Intermediate Hamiltonians for the attractive Hellmann potential

In the continuum in three dimensions, H = −½∇² + V(r) in atomic units, with V(r) = −(1 + 0.5e^(−5r))/r. Bound the lowest level E with ℓ = 0 and with ℓ = 1, by splitting off a solvable Coulomb Hamiltonian H₀ and projecting the rest on N functions. Errors, in brackets, are relative to the binding energy.

Bounds are rounded outwards (lower ones down, upper ones up), and the Sturmians' κ and Z in the safe direction. Errors come from the printed numbers.

Write H = H₀ + W with W > 0. By Cauchy–Schwarz, W ≥ Σ|i⟩(B⁻¹)ᵢⱼ⟨j| for any N functions, where Bᵢⱼ = ⟨i|1/W|j⟩. Bazley takes H₀'s lowest eigenstates, so the levels are bounded below by those of an N×N matrix, but capped at the first level of H₀ that is left out. Ritz's upper bound uses ⟨i|W|j⟩ in place of B⁻¹. Integrals and eigenvalues are enclosed in interval arithmetic, and errors are measured from the middle of a validated node count's interval. The tables give that matrix's lowest eigenvalue, the cap, and the resulting bounds.

For ℓ = 0, −0.5478644 < E < −0.5478643, and the next level is between −0.1306 and −0.1305. The base potential −1.5/r leaves W = 0.5(1 − e^(−5r))/r. H₀'s levels begin −9/8, −9/32 and −1/8, and its first two reduced radial functions are r e^(−3r/2) and (1 − 3r/4)r e^(−3r/4). In the first, ⟨1/W⟩ ≈ 2.047984, whose inverse 0.488285 replaces ⟨W⟩ = 165/256 ≈ 0.644531. For N = 2, with normalized functions, B ≈ [[2.047984, −0.7299011], [−0.7299011, 8.004880]] and B⁻¹ ≈ [[0.504686, 0.0460183], [0.0460183, 0.129120]].
N | matrix's lowest | cap | lower | Ritz | lower, next level
1 | −0.6367 | −9/32 | −0.637 (16%) | −0.480 (12%) | −0.282 (116%)
2 | −0.6248 | −1/8 | −0.625 (14%) | −0.516 (5.8%) | −0.148 (13%)
3 | −0.6218 | −9/128 | −0.622 (14%) | −0.520 (5.1%) | −0.146 (12%)
4 | −0.6206 | −0.045 | −0.621 (13%) | −0.522 (4.7%) | −0.145 (11%)
6 | −0.6197 | −9/392 | −0.620 (13%) | −0.523 (4.5%) | −0.145 (11%)

Bound Coulomb states are not complete, but the Sturmians Sₙ, which are r e^(−κr) times Laguerre polynomials orthonormal in the weight 1/r, are. With a base −Z/r, they make H₀ + ½κ² diagonal, with entries κ(n + 1) − Z for n = 0, 1, …. Projecting W on Sₙ/r then proves E ≥ −½κ² if that diagonal plus B⁻¹ is positive, and no omitted entry is negative. Any Z ≥ 1.5 keeps W positive, and Z is taken about as large as the omitted entries allow. The Ritz column uses its own κ, at which −½κ² is its result. For N = 1, κ = 1.0504 and Z = 2.1 give the entries −1.0496 and 0.0008, and B⁻¹ ≈ 1.049627 lifts the first to 0.000027. For N = 2, κ = 1.04761 and Z = 3.1 give the entries −2.05239, −1.00478 and 0.04283. Then B ≈ [[0.48700034, 0.010941220], [0.010941220, 0.48818135]], and the sum [[0.00203111, −0.0460441], [−0.0460441, 1.04467]] has determinant 1.8×10⁻⁶.
N | κ | Z | lower | Sturmian Ritz | time
1 | 1.0504 | 2.1 | −0.5517 (0.70%) | −0.5442 (0.67%) | 30 ms
2 | 1.04761 | 3.1 | −0.54875 (0.16%) | −0.5462 (0.30%) | 0.2 s
3 | 1.04706 | 4.1 | −0.54817 (0.056%) | −0.54709 (0.14%) | 0.2 s
4 | 1.04687 | 5.2 | −0.54797 (0.019%) | −0.54748 (0.070%) | 0.2 s
6 | 1.046788 | 7.3 | −0.547883 (0.0034%) | −0.547768 (0.018%) | 0.5 s
From below, one Sturmian beats the best result with six bound states.

For ℓ = 1, −0.125098095 < E < −0.125098094, and the next level is between −0.05559 and −0.05558. With the base −1.5/r, H₀'s levels begin −9/32, −1/8 and −9/128, and its first two reduced radial functions are r²e^(−3r/4) and (1 − r/4)r²e^(−r/2). In the first, ⟨1/W⟩ ≈ 6.66771, whose inverse 0.149977 replaces ⟨W⟩ = 5340/28561 ≈ 0.186968. For N = 2, with normalized functions, B ≈ [[6.66771, −2.35870], [−2.35870, 16.6670]] and B⁻¹ ≈ [[0.157880, 0.0223431], [0.0223431, 0.0631608]].
N | matrix's lowest | cap | lower | Ritz | lower, next level
1 | −0.13127 | −1/8 | −0.1313 (5.0%) | −0.094 (25%) | −0.1250 (125%)
2 | −0.13063 | −9/128 | −0.1307 (4.5%) | −0.1208 (3.4%) | −0.0704 (27%)
3 | −0.13015 | −0.045 | −0.1302 (4.1%) | −0.1218 (2.6%) | −0.0578 (4.0%)
4 | −0.12993 | −1/32 | −0.1300 (3.9%) | −0.1222 (2.3%) | −0.0578 (4.0%)
6 | −0.12973 | −9/512 | −0.1298 (3.8%) | −0.1225 (2.1%) | −0.0577 (3.8%)

The deeper base −4/r, tuned for N = 6, has the levels −2, −8/9 and −0.5. In its lowest state, ⟨1/W⟩ ≈ 0.4172084, whose inverse 2.39688 replaces ⟨W⟩ = 19555/6561 ≈ 2.98049. For N = 2, with normalized functions, B ≈ [[0.4172084, −0.1471907], [−0.1471907, 1.041804]] and B⁻¹ ≈ [[2.52262, 0.356408], [0.356408, 1.01023]].
N | matrix's lowest | cap | lower | Ritz | lower, next level
1 | 0.3969 | −8/9 | −0.889 (611%) | 0.99 (891%) | −0.889 (1500%)
2 | −0.0870 | −0.5 | −0.500 (300%) | −0.065 (48%) | −0.500 (800%)
3 | −0.12376 | −0.32 | −0.320 (156%) | −0.1219 (2.6%) | −0.320 (476%)
4 | −0.125293 | −2/9 | −0.223 (78%) | −0.12486 (0.19%) | −0.223 (301%)
6 | −0.125301 | −1/8 | −0.12531 (0.17%) | −0.12488 (0.17%) | −0.1250 (125%)
The cap sets the lower bound on E at N = 1, 2, 3 and 4.

With Sturmians, the entries are κ(n + 2) − Z. For N = 1, κ = 0.500217 and Z = 1.5 give the entries −0.499566 and 0.000651, and B⁻¹ ≈ 0.4995671 lifts the first to 1.1×10⁻⁶. For N = 2, κ = 0.5002031 and Z = 2 give the entries −0.9995938, −0.4993907 and 0.0008124. Then B ≈ [[1.00040575, 0.000679294603], [0.000679294603, 1.00114862]], and the sum [[1.0751×10⁻⁶, −0.00067824], [−0.00067824, 0.49946]] has determinant 7.7×10⁻⁸.
N | κ | Z | lower | Sturmian Ritz | time
1 | 0.500217 | 1.5 | −0.125109 (0.0087%) | −0.1250965 (0.0013%) | 40 ms
2 | 0.5002031 | 2 | −0.1251016 (0.0028%) | −0.1250967 (0.0011%) | 90 ms
3 | 0.5001998 | 2.5 | −0.1251000 (0.0015%) | −0.1250969 (0.00095%) | 0.2 s
4 | 0.5001983 | 3 | −0.1250992 (0.00088%) | −0.12509711 (0.00079%) | 0.2 s
From below, one Sturmian beats the best result with six bound states.